Moment hierarchy for the spin-1/2 Heisenberg model on a partly bond-decorated lonsdaleite lattice, J = (1, 0.5)

Spins 1/2 sit on the infinite lonsdaleite lattice with an extra site on each bond of one kind. Its 3D cell has ten sites (A1 to A4, B1 to B6), and B1(1,0,0) is B1 shifted by (1,0,0) cells. Each cell's 14 bonds form two symmetry classes:
class 1, J₁ = 1: A1–B1, A1–B2, A1–B3, A2–B1(1,0,0), A2–B2(0,−1,0), A2–B3, A3–B4, A3–B5(1,0,0), A3–B6(0,−1,0), A4–B4, A4–B5, A4–B6 (making sheets)
class 2, J₂ = 0.5: A1–A4(0,0,1), A2–A3 (original bonds, making dimers)
H = Σ J Sᵢ·Sⱼ counts each bond once, with ħ = 1. Bound the ground-state energy per site, e.

Bounds and proved ranges are rounded outwards (lower ends down, upper ends up), and a tiny safety margin can shift even round values. Gaps and percentages come from the printed numbers.

Let c₁, c₂ be the means of ⟨S·S⟩ over each class. Then e = 1.2 c₁ + 0.1 c₂. Squares give a first bound. Their four-spin terms cancel by S×S = iS, and an unbonded pair is given its extreme S·S.
Let S be A1's spin, and L₁ the sum over B1, B2, B3 and L₂ the spin of A4(0,0,1). For U = −2.6 S − 0.5 L₁ − 0.1 L₂ + iS×(L₁ + 0.2 L₂) and V = 1.3 + S·(L₁ + 0.2 L₂),
  0 ≤ U†·U + V² = 6.76 + 8.4 S·L₁ + 2S·L₂ + L₁² + 0.4 L₁·L₂ + 0.04 L₂².
On average S·L₁ = 3c₁, S·L₂ = c₂, L₁² ≤ 3.75, L₁·L₂ ≤ 0.75 and L₂² = 0.75, so 25.2 c₁ + 2c₂ ≥ −10.84.
Multiplying by 1/21 gives e ≥ −0.5162 + R, with the remainder R = 0.00477 c₂ (rounded away from zero). Since c₂ ≥ −3/4, R ≥ −0.00358. So e ≥ −0.5198.

Any state bounds e from above. These repeat a unit along the given cell vectors, perhaps with commuting or disjoint gates on top, so that interval arithmetic can evaluate them on the infinite lattice.
optimized unit | repeated by | e ≤
ten unentangled spins | (1,0,0) (0,1,0) (0,0,1) | −0.325 + 10⁻⁶
ten spins with 14 commuting gates exp(−iθSᶻSᶻ), one a bond, in local axes | (1,0,0) (0,1,0) (0,0,1) | −0.4587
two 10-site clusters | (1,2,0) (1,0,0) (0,0,1) | −0.4394
two 10-site clusters joined by five 4-site gates | (1,2,0) (1,1,−1) (1,0,0) | −0.4710

The matrix ⟨P†Q⟩ over any list of operators is positive semidefinite in every state. A ground state averaged over symmetries keeps its energy, so entries can be equated under translations and 24 point operations, and many vanish or coincide by spin symmetries and time reversal. Optimizing over the remaining entries, or moments, is a semidefinite program, whose dual certificate is verified in interval arithmetic. Lists are centred on A1 and B1, with 1 included, and reach is the sum of an operator's sites' distances from the centre, in bonds. For example, with A1, B1, A4(0,0,1) as sites 0 to 2, the matrix's real part, summed over components, includes
P \ Q | S₀ | S₁ | S₂ | iS₀×S₁ | iS₀×S₂
S₀ | 3/4 | c₁ | c₂ | −c₁ | −c₂
S₁ | c₁ | 3/4 | ⟨S₁·S₂⟩ | c₁ | 0
S₂ | c₂ | ⟨S₁·S₂⟩ | 3/4 | 0 | c₂
iS₀×S₁ | −c₁ | c₁ | 0 | 3/8 − (1/2)c₁ | (1/2)⟨S₁·S₂⟩
iS₀×S₂ | −c₂ | 0 | c₂ | (1/2)⟨S₁·S₂⟩ | 3/8 − (1/2)c₂

rung | operators added (how many at each centre) | moments | e ≥ | relative gap to −0.4710 | uncertified c₁, c₂ | seconds
1 | Sᵢ to reach 1 (5+3) | 5 | −0.9751 | 107% | −0.75, −0.75 | <0.1
2 | Sᵢ to reach 6 (128+119) | 252 | −0.9751 | 107% | −0.75, −0.75 | 0.3
3 | Sᵢ·Sⱼ on bonds to reach 5 (22+18) | 293 | −0.6656 | 41% | −0.52, −0.39 | 0.4
4 | Sᵢ×Sⱼ on bonds to reach 7 (46+36) | 489 | −0.5115 | 8.6% | −0.41, −0.18 | 1
5 | rank-2 SᵢSⱼ on bonds to reach 5 (22+18) | 489 | −0.5115 | 8.6% | −0.41, −0.18 | 1
6 | products of spins two steps apart to reach 2 (36+21) | 704 | −0.4979 | 5.7% | −0.40, −0.16 | 1
7 | three-spin products to reach 3 (48+28) | 1317 | −0.4896 | 3.9% | −0.39, −0.18 | 3
8 | Sᵢ to reach 7 (201+179); Sᵢ×Sⱼ on bonds to reach 9 (88+74); products of spins two steps apart to reach 6 (180+141); three-spin products to reach 6 (108+92) | 4445 | −0.4872 | 3.4% | −0.39, −0.17 | 58
Rank 2 is the symmetric traceless part of the tensor product, and pairs two steps apart get all three products. Three-spin products live on connected triples, as Sᵢ(Sⱼ·Sₖ) and Sᵢ·(Sⱼ×Sₖ). The levels of a three-arm star require 3c₁ ≥ −1.25, but rungs 1, 2 and 3 have −2.25, −2.25 and −1.56. Rung 4 has −1.23.

Starting from rung 7's −0.4896, each group of operators is either dropped or extended by one shell, and the extensions' gains were used to choose rung 8:
operators | e ≥ if dropped | next reach (how many) | moments | e ≥ if extended
Sᵢ | −0.4953 | 7 (201+179) | 1783 | −0.4896
Sᵢ·Sⱼ on bonds | −0.4896 | 7 (46+36) | 1419 | −0.4896
Sᵢ×Sⱼ on bonds | −0.4975 | 9 (88+74) | 1650 | −0.4893
rank-2 SᵢSⱼ on bonds | −0.4896 | 7 (46+36) | 1419 | −0.4896
products of spins two steps apart | −0.4908 | 4 (81+69) | 1661 | −0.4888
three-spin products | −0.4979 | 5 (60+52) | 1566 | −0.4894
Dropping three-spin products costs most, 0.0083 or 45% of that rung's gap. Of the extensions that were run, that of products of spins two steps apart gains most, 0.0008 or 4.3% of that rung's gap. Adding Sᵢ·Sⱼ on bonds gained 0.3095 at first, but none of that is lost by dropping them now.

Rung 8 raises the −0.5198 worked out above to −0.4872, with a separate certificate that isn't printed. So −0.4872 ≤ e ≤ −0.4710, which is 0.1460 to 0.1622 below the unentangled state's −0.325. Quantum Monte Carlo on 1440 sites at temperature 1/40 gives an uncertified −0.4766 ± 0.0001, 65% of the way from the lower bound to the upper. Minimizing and maximizing a mean under rung 7 and e ≤ −0.4710 bounds it too.
symmetry-averaged mean | rung 8, uncertified | best trial state | proved range
c₁ | −0.392 | −0.382 | −0.397 to −0.363
c₂ | −0.172 | −0.126 | −0.350 to 0.048
S·S on A1–A2 (2 steps) | 0.169 | not run | 0.075 to 0.223
S·S on A1–B4(0,0,1) (2 steps) | 0.163 | not run | −0.090 to 0.226
S·S on A1–B1(1,0,0) (3 steps) | −0.161 | not run | −0.247 to −0.031
S·S on A1–A3 (3 steps) | −0.121 | not run | −0.232 to 0.108
S·S on A1–B4 (4 steps) | 0.152 | not run | not run

At other values of the spin S, rung 7 and a state with commuting gates, its repeating unit and angles chosen afresh for each row, give these bounds, beside the rung's uncertified means, all divided by S²:
S | e/S² ≥ | e/S² ≤ | relative gap | c₁ | c₂ | S·S on A1–A2
1 | −1.6148 | −1.5460 | 4.5% | −1.28 | −0.83 | 0.80
3/2 | −1.5030 | −1.4594 | 3.0% | −1.18 | −0.89 | 0.86
2 | −1.4494 | −1.4178 | 2.2% | −1.13 | −0.92 | 0.89
5/2 | −1.4181 | −1.3934 | 1.8% | −1.10 | −0.94 | 0.91
3 | −1.3976 | −1.3774 | 1.5% | −1.09 | −0.95 | 0.92